BeHe₂⁷⁺ as a scalene triangle, lowest π state: a two-sided bound from Temple's inequality, with the next level bounded by Sturmians

An electron moves around these fixed nuclei, with positions (x, y, z) in bohr:
  1: charge 4 at (−0.23, 0.02, 0)
  2: charge 2 at (0.75, 0.71, 0)
  3: charge 2 at (1.05, −0.87, 0)
E is the lowest level that is odd in z. In atomic units, without the constant repulsion between the nuclei, H = −∇²/2 + V, where V is the sum over the nuclei of −(charge)/(distance from the nucleus). The lowest such state is χ = z times a positive function, as it has no nodes beyond those that its symmetry forces. Since ∇²χ = 0, ∇²(χf) = χΔf, where Δf = ∇²f + 2∇χ·∇f/χ.
A variational calculation with many Gaussians gives E ≈ −4.6631 (computed). It guides the search, but the proof does not rely on it. The task is to bound E from both sides, without a basis set. Proved bounds are rounded outwards at each step, and the window comes from the printed bounds.

Let E₁ be the next level among states that are odd in z, as the lowest one is. On these states (H − E)(H − E₁) ≥ 0, as no level lies between. For a trial state with mean ⟨H⟩ < E₁ and variance σ² = ⟨H²⟩ − ⟨H⟩², that gives
  ⟨H⟩ − σ²/(E₁ − ⟨H⟩) ≤ E ≤ ⟨H⟩ (Temple's inequality).
E₁ may be replaced by a proved lower bound that is still above ⟨H⟩, but not by a variational estimate, which is too high. So first bound E₁ from below.

Let T = (k² − ∇²)/2. By the Birman–Schwinger principle, H has as many levels below −k²/2 as −kT⁻¹V has eigenvalues above k. For one nucleus of charge Z, that operator's eigenvalues are Z/n, and its eigenfunctions are the Sturmians of shell n, which are hydrogen-like orbitals that all have the exponent k. Keep the shells n ≤ N on each nucleus, and raise its other eigenvalues to Z/(N + 1). In the inner product ⟨f|T|g⟩, that gives
  −kT⁻¹V ≤ C + F,
where the number C is the sum of Z/(N + 1) over the nuclei, and F is the sum of Z(1/n − 1/(N + 1)) times the projection on each shell that is kept. F has finite rank, so its eigenvalues are those of a small matrix of the Sturmians' overlaps. These are polynomials times exponentials, such as (1 + kR) exp(−kR) for two 1s Sturmians a distance R apart. If C plus F's second largest eigenvalue on these states is at most k, then E₁ ≥ −k²/2. Each step tries one more shell on each group of nuclei, up to N = 3, and keeps the best if it gains enough. Here are the smallest such k, rounded up, as shells are added, where N is listed for the groups of nuclei {1}, {2} and {3}:
  N | size of the matrix | C | k | F's two largest eigenvalues | −k²/2, rounded down
  2, 2, 2 | 3 | 2.667 | 3 | 0.714, 0.331 | −4.50
  3, 2, 2 | 6 | 2.333 | 2.85 | 1.050, 0.515 | −4.07 (kept)
  2, 3, 2 | 6 | 2.500 | 2.94 | 0.805, 0.437 | −4.33
  2, 2, 3 | 6 | 2.500 | 2.98 | 0.757, 0.478 | −4.45
  3, 3, 2 | 9 | 2.167 | 2.78 | 1.148, 0.605 | −3.87
  3, 2, 3 | 9 | 2.167 | 2.77 | 1.106, 0.599 | −3.84 (kept)
  3, 3, 3 | 12 | 2.000 | 2.66 | 1.230, 0.654 | −3.54 (kept)
At k = 2.66, the condition was verified in interval arithmetic, which proves E₁ ≥ −3.54.

Terms that are alike share a coefficient, and are written as sums:
  Σ is over all the nuclei
  Σ_A is over nucleus 1
  Σ_B is over nucleus 2
  Σ_C is over nucleus 3
  Σ_K is over the pair (1, 2), 1.2 apart
  Σ_L is over the pair (1, 3), 1.6 apart
  Σ_M is over the pair (2, 3), 1.6 apart
Inside a sum, a is the electron's distance from the first nucleus and b from the second. So |∇a| = 1 and Δa = 4/a, and c = ∇a·∇b is the cosine of the angle between the directions to the two nuclei. Also r² = x² + y² + z².

Now take ψ = χP, with P a combination of Slater-like functions, so that Hψ = χ(VP − ΔP/2). The variance is the mean square of Hψ/ψ − ⟨H⟩, the deviation of the local energy. The tables of regions show where that is large, but do not steer the search. Each round scans a fixed list of functions, with exponents and constants sized from the variational calculation, skipping any that are nearly combinations of those in use. Of the candidates that do not raise ⟨H⟩ too far, it keeps the one that gives the least σ². The others shown are sampled afterwards, favouring a low σ² or ⟨H⟩ but leaving out near-ties with the one kept. These rounds are only computed, and the last state is then treated rigorously.

Using the computed E, draw an exponent at random near 0.9√(−2E), and round it. Start with equal orbitals on all the nuclei, P = Σ(exp(−2.8a)).
Then ⟨H⟩ ≈ −4.05 and σ² ≈ 4.4. Temple's correction is about 4.4/0.51 ≈ 8.6.

Round 1. The variance comes from these regions:
  region | probability | share of σ² | mean deviation there
  within 0.5 of nucleus 1 | 4% | 2% | 0.4
  within 0.5 of nucleus 2 | 4% | 30% | 4
  within 0.5 of nucleus 3 | 4% | 38% | 6
  in between | 87% | 30% | −0.5
  over 2 from every nucleus | 1% | under 0.5% | −0.6
Some of the candidates have these Laplacians:
  f = Σ_K(exp(−2.24a − 0.56b)), Δf = Σ_K((−8.96/a − 2.24/b + 0.3136(17 + 8c)) exp(−2.24a − 0.56b)).
  f = exp(−2.8√(1 + r²)), Δf = (7.84r²/(1 + r²) + 2.8r²/((1 + r²)√(1 + r²)) − 14/√(1 + r²)) exp(−2.8√(1 + r²)).
  f = Σ_B(a² exp(−10a)), Δf = Σ_B((10 − 80a + 100a²) exp(−10a)).
  f = exp(−4√(1 + r²)), Δf = (16r²/(1 + r²) + 4r²/((1 + r²)√(1 + r²)) − 20/√(1 + r²)) exp(−4√(1 + r²)).
With the coefficients that minimize σ² for each of the 90 candidates, the results include:
  function | its coefficient | ⟨H⟩ | σ²
  Σ_K(exp(−2.24a − 0.56b)) | 28 | −4.584 | 0.306
  exp(−2.8√(1 + r²)) | 25 | −4.593 | 0.483
  Σ_B(a² exp(−10a)) | −19 | −4.101 | 4.13
  exp(−4√(1 + r²)) | 97 | −4.581 | 0.777
Keep Σ_K(exp(−2.24a − 0.56b)). Rounded, P = Σ(exp(−2.8a)) + 30 Σ_K(exp(−2.24a − 0.56b)).
Then ⟨H⟩ ≈ −4.58 and σ² ≈ 0.31. Temple's correction is about 0.31/1.0 ≈ 0.31.

Round 2. The variance comes from these regions:
  region | probability | share of σ² | mean deviation there
  within 0.5 of nucleus 1 | 10% | 47% | 1.0
  within 0.5 of nucleus 2 | 1% | under 0.5% | −0.17
  within 0.5 of nucleus 3 | under 0.5% | 2% | 0.3
  in between | 88% | 51% | −0.11
  over 2 from every nucleus | 1% | under 0.5% | −0.06
Some of the candidates have these Laplacians:
  f = r² exp(−2.8√(3 + r²)), Δf = (10 + 7.84r⁴/(3 + r²) + 2.8r⁴/((3 + r²)√(3 + r²)) − 25.2r²/√(3 + r²)) exp(−2.8√(3 + r²)).
  f = Σ_A(a exp(−2.8a)), Δf = Σ_A((4/a − 16.8 + 7.84a) exp(−2.8a)).
  f = Σ_L(ab exp(−2a − 2b)), Δf = Σ_L((4a/b + 4b/a − 12a − 12b + 2c + 8ab − 4ac − 4bc + 8abc) exp(−2a − 2b)).
  f = Σ_K(b exp(−2.8a)), Δf = Σ_K((4/b − 11.2b/a + 7.84b − 5.6c) exp(−2.8a)).
  f = Σ_B(exp(−2.8a)/(1 + a)), Δf = Σ_B((−11.2/(a(1 + a)) + 7.84/(1 + a) − 4/(a(1 + a)²) + 5.6/(1 + a)² + 2/(1 + a)³) exp(−2.8a)).
With the coefficients that minimize σ² for each of the 89 candidates, the results include:
  function | its coefficient | ⟨H⟩ | σ²
  r² exp(−2.8√(3 + r²)) | 12 | −4.593 | 0.282
  Σ_A(a exp(−2.8a)) | 5.5 | −4.603 | 0.148
  Σ_L(ab exp(−2a − 2b)) | 34 | −4.649 | 0.0738
  Σ_K(b exp(−2.8a)) | no gain (meaning under about 1%)
  Σ_B(exp(−2.8a)/(1 + a)) | no gain
Keep Σ_L(ab exp(−2a − 2b)). Rounded, P = Σ(exp(−2.8a)) + 20 Σ_K(exp(−2.24a − 0.56b)) + 34 Σ_L(ab exp(−2a − 2b)).
Then ⟨H⟩ ≈ −4.648 and σ² ≈ 0.076. Temple's correction is about 0.076/1.1 ≈ 0.069.

Round 3. The variance comes from these regions:
  region | probability | share of σ² | mean deviation there
  within 0.5 of nucleus 1 | 8% | 25% | 0.3
  within 0.5 of nucleus 2 | 1% | 3% | −0.21
  within 0.5 of nucleus 3 | under 0.5% | 8% | −0.6
  in between | 90% | 64% | −0.02
  over 2 from every nucleus | 1% | under 0.5% | −0.11
Some of the candidates have these Laplacians:
  f = Σ_L(exp(−2.8b)/(1 + a)), Δf = Σ_L((−11.2/(b(1 + a)) + 7.84/(1 + a) − 4/(a(1 + a)²) + 5.6c/(1 + a)² + 2/(1 + a)³) exp(−2.8b)).
  f = Σ_C(a² exp(−2.8a)), Δf = Σ_C((10 − 22.4a + 7.84a²) exp(−2.8a)).
  f = Σ_K(exp(−1.4a − 2.8b)), Δf = Σ_K((−5.6/a − 11.2/b + 1.96(5 + 4c)) exp(−1.4a − 2.8b)).
  f = Σ_M(exp(−2.24a − 0.56b)), Δf = Σ_M((−8.96/a − 2.24/b + 0.3136(17 + 8c)) exp(−2.24a − 0.56b)).
  f = Σ_B(a² exp(−4a)), Δf = Σ_B((10 − 32a + 16a²) exp(−4a)).
With the coefficients that minimize σ² for each of the 88 candidates, the results include:
  function | its coefficient | ⟨H⟩ | σ²
  Σ_L(exp(−2.8b)/(1 + a)) | no gain
  Σ_C(a² exp(−2.8a)) | −0.35 | −4.649 | 0.0722
  Σ_K(exp(−1.4a − 2.8b)) | no gain
  exp(−2.8√(1 + r²)) | 13 | −4.651 | 0.0519
  Σ_K(b exp(−2.8a)) | no gain
  Σ_M(exp(−2.24a − 0.56b)) | 2.7 | −4.655 | 0.0631
  Σ_B(a² exp(−4a)) | 3.6 | −4.653 | 0.0616
Keep exp(−2.8√(1 + r²)). Rounded, P = Σ(exp(−2.8a)) + 15 Σ_K(exp(−2.24a − 0.56b)) + 20 Σ_L(ab exp(−2a − 2b)) + 10 exp(−2.8√(1 + r²)).
Then ⟨H⟩ ≈ −4.651 and σ² ≈ 0.053. Temple's correction is about 0.053/1.1 ≈ 0.048.

Round 4. The variance comes from these regions:
  region | probability | share of σ² | mean deviation there
  within 0.5 of nucleus 1 | 7% | 14% | 0.04
  within 0.5 of nucleus 2 | 1% | 5% | −0.1
  within 0.5 of nucleus 3 | under 0.5% | 7% | within ±0.05
  in between | 90% | 74% | within ±0.005
  over 2 from every nucleus | 2% | under 0.5% | 0.02
Some of the candidates have these Laplacians:
  f = Σ_A(exp(−4a)), Δf = Σ_A((16 − 16/a) exp(−4a)).
  f = Σ_C(exp(−2.8a)/(3 + a)), Δf = Σ_C((−11.2/(a(3 + a)) + 7.84/(3 + a) − 4/(a(3 + a)²) + 5.6/(3 + a)² + 2/(3 + a)³) exp(−2.8a)).
  f = x exp(−4√(1 + r²)), Δf = (16r²x/(1 + r²) + 4r²x/((1 + r²)√(1 + r²)) − 28x/√(1 + r²)) exp(−4√(1 + r²)).
  f = Σ_A(a exp(−10a)), Δf = Σ_A((4/a − 60 + 100a) exp(−10a)).
  f = x exp(−4√(3 + r²)), Δf = (16r²x/(3 + r²) + 4r²x/((3 + r²)√(3 + r²)) − 28x/√(3 + r²)) exp(−4√(3 + r²)).
With the coefficients that minimize σ² for each of the 87 candidates, the results include:
  function | its coefficient | ⟨H⟩ | σ²
  Σ_A(exp(−4a)) | 1.1 | −4.6499 | 0.0485
  Σ_C(exp(−2.8a)/(3 + a)) | −0.82 | −4.6512 | 0.0505
  x exp(−4√(1 + r²)) | 37 | −4.6566 | 0.0396
  Σ_A(a exp(−10a)) | 3.5 | −4.6506 | 0.0509
  x exp(−4√(3 + r²)) | 520 | −4.6576 | 0.0368
  r² exp(−2.8√(3 + r²)) | no gain
Keep x exp(−4√(3 + r²)). Rounded, P = Σ(exp(−2.8a)) + 14 Σ_K(exp(−2.24a − 0.56b)) + 10 Σ_L(ab exp(−2a − 2b)) + 17 exp(−2.8√(1 + r²)) + 500x exp(−4√(3 + r²)).
Then ⟨H⟩ ≈ −4.657 and σ² ≈ 0.038. Temple's correction is about 0.038/1.1 ≈ 0.035.

Round 5. The variance comes from these regions:
  region | probability | share of σ² | mean deviation there
  within 0.5 of nucleus 1 | 7% | 14% | within ±0.005
  within 0.5 of nucleus 2 | 1% | 6% | −0.20
  within 0.5 of nucleus 3 | under 0.5% | 11% | 0.2
  in between | 91% | 69% | within ±0.005
  over 2 from every nucleus | 1% | under 0.5% | 0.08
Some of the candidates have these Laplacians:
  f = Σ_L(exp(−2.8a − 1.4b)), Δf = Σ_L((−11.2/a − 5.6/b + 1.96(5 + 4c)) exp(−2.8a − 1.4b)).
  f = x² exp(−4√(1 + r²)), Δf = (2 + 16r²x²/(1 + r²) + 4r²x²/((1 + r²)√(1 + r²)) − 36x²/√(1 + r²)) exp(−4√(1 + r²)).
  f = Σ_L((a − b)² exp(−1.4a − 1.4b)), Δf = Σ_L((8(a − b)/a − 5.6(a − b)²/a − 8(a − b)/b − 5.6(a − b)²/b + 4(1 − c) + 3.92(1 + c)(a − b)²) exp(−1.4a − 1.4b)).
  f = Σ_K((b − a) exp(−2.8b)), Δf = Σ_K((−4/a + 4/b − 16.8 + 11.2a/b − 7.84a + 7.84b + 5.6c) exp(−2.8b)).
With the coefficients that minimize σ² for each of the 86 candidates, the results include:
  function | its coefficient | ⟨H⟩ | σ²
  Σ_L(exp(−2.8a − 1.4b)) | 7.6 | −4.6581 | 0.0286
  x² exp(−4√(1 + r²)) | 42 | −4.6599 | 0.0251
  Σ_L((a − b)² exp(−1.4a − 1.4b)) | −1.0 | −4.6584 | 0.0342
  Σ_K((b − a) exp(−2.8b)) | no gain
  Σ_B(a² exp(−10a)) | no gain
Keep x² exp(−4√(1 + r²)). Rounded, P = Σ(exp(−2.8a)) + 15 Σ_K(exp(−2.24a − 0.56b)) + 10 Σ_L(ab exp(−2a − 2b)) + 20 exp(−2.8√(1 + r²)) + 700x exp(−4√(3 + r²)) + 40x² exp(−4√(1 + r²)).
Then ⟨H⟩ ≈ −4.660 and σ² ≈ 0.025. Temple's correction is about 0.025/1.1 ≈ 0.023.

Round 6. The variance comes from these regions:
  region | probability | share of σ² | mean deviation there
  within 0.5 of nucleus 1 | 6% | 23% | −0.11
  within 0.5 of nucleus 2 | 1% | 6% | −0.28
  within 0.5 of nucleus 3 | under 0.5% | 11% | within ±0.05
  in between | 91% | 59% | 0.01
  over 2 from every nucleus | 2% | 1% | 0.07
Some of the candidates have these Laplacians:
  f = y exp(−2.8√(1 + r²))/(1 + r²), Δf = (−19.6y/((1 + r²)√(1 + r²)) − 14y/(1 + r²)² + 7.84r²y/(1 + r²)² + 14r²y/((1 + r²)²√(1 + r²)) + 8r²y/(1 + r²)³) exp(−2.8√(1 + r²)).
  f = Σ_M(ab exp(−1.4a − 1.4b)), Δf = Σ_M((4a/b + 4b/a − 2.8a(3 + c) − 2.8b(3 + c) + 2c + 3.92ab(1 + c)) exp(−1.4a − 1.4b)).
  f = Σ_L(exp(−2.24a − 0.56b)), Δf = Σ_L((−8.96/a − 2.24/b + 0.3136(17 + 8c)) exp(−2.24a − 0.56b)).
  f = Σ_L(exp(−2a − 2b)), Δf = Σ_L((−8/a − 8/b + 8 + 8c) exp(−2a − 2b)).
  f = Σ_C(exp(−2.8a)), Δf = Σ_C((7.84 − 11.2/a) exp(−2.8a)).
  f = Σ_L((a² − b²) exp(−4a)), Δf = Σ_L((−32a + 16b²/a + 16a² − 16b² + 16bc) exp(−4a)).
  f = Σ_L(exp(−1.4a − 1.4b)/(a + b)), Δf = Σ_L((−5.6/(a(a + b)) − 5.6/(b(a + b)) + 3.92(1 + c)/(a + b) − 4/(a(a + b)²) − 4/(b(a + b)²) + 5.6(1 + c)/(a + b)² + 4(1 + c)/(a + b)³) exp(−1.4a − 1.4b)).
With the coefficients that minimize σ² for each of the 85 candidates, the results include:
  function | its coefficient | ⟨H⟩ | σ²
  y exp(−2.8√(1 + r²))/(1 + r²) | −12 | −4.6613 | 0.0167
  Σ_M(ab exp(−1.4a − 1.4b)) | −0.26 | −4.6600 | 0.0248
  Σ_L(exp(−2.24a − 0.56b)) | 5.3 | −4.6609 | 0.0156
  Σ_L(exp(−2a − 2b)) | 6.6 | −4.6606 | 0.0195
  Σ_C(exp(−2.8a)) | −0.33 | −4.6601 | 0.0227
  Σ_L((a² − b²) exp(−4a)) | no gain
  Σ_L(exp(−1.4a − 1.4b)/(a + b)) | 4.3 | −4.6605 | 0.0196
Keep Σ_L(exp(−2.24a − 0.56b)). Rounded, P = Σ(exp(−2.8a)) + 12 Σ_K(exp(−2.24a − 0.56b)) + 7 Σ_L(ab exp(−2a − 2b)) + 20 exp(−2.8√(1 + r²)) + 700x exp(−4√(3 + r²)) + 50x² exp(−4√(1 + r²)) + 5.3 Σ_L(exp(−2.24a − 0.56b)).
Then ⟨H⟩ ≈ −4.661 and σ² ≈ 0.016. Temple's correction is about 0.016/1.1 ≈ 0.015.
One more round still finds a gain, but only six rounds were planned, so stop here.

For the last state kept, integration with interval arithmetic on boxes, with separate bounds at the nuclei and far away, gives −4.6611 ≤ ⟨H⟩ ≤ −4.6600 and σ² ≤ 0.0163. Temple's correction is at most 0.0163/1.12 ≤ 0.0146, which proves −4.6757 ≤ E ≤ −4.6600, a window of 0.016.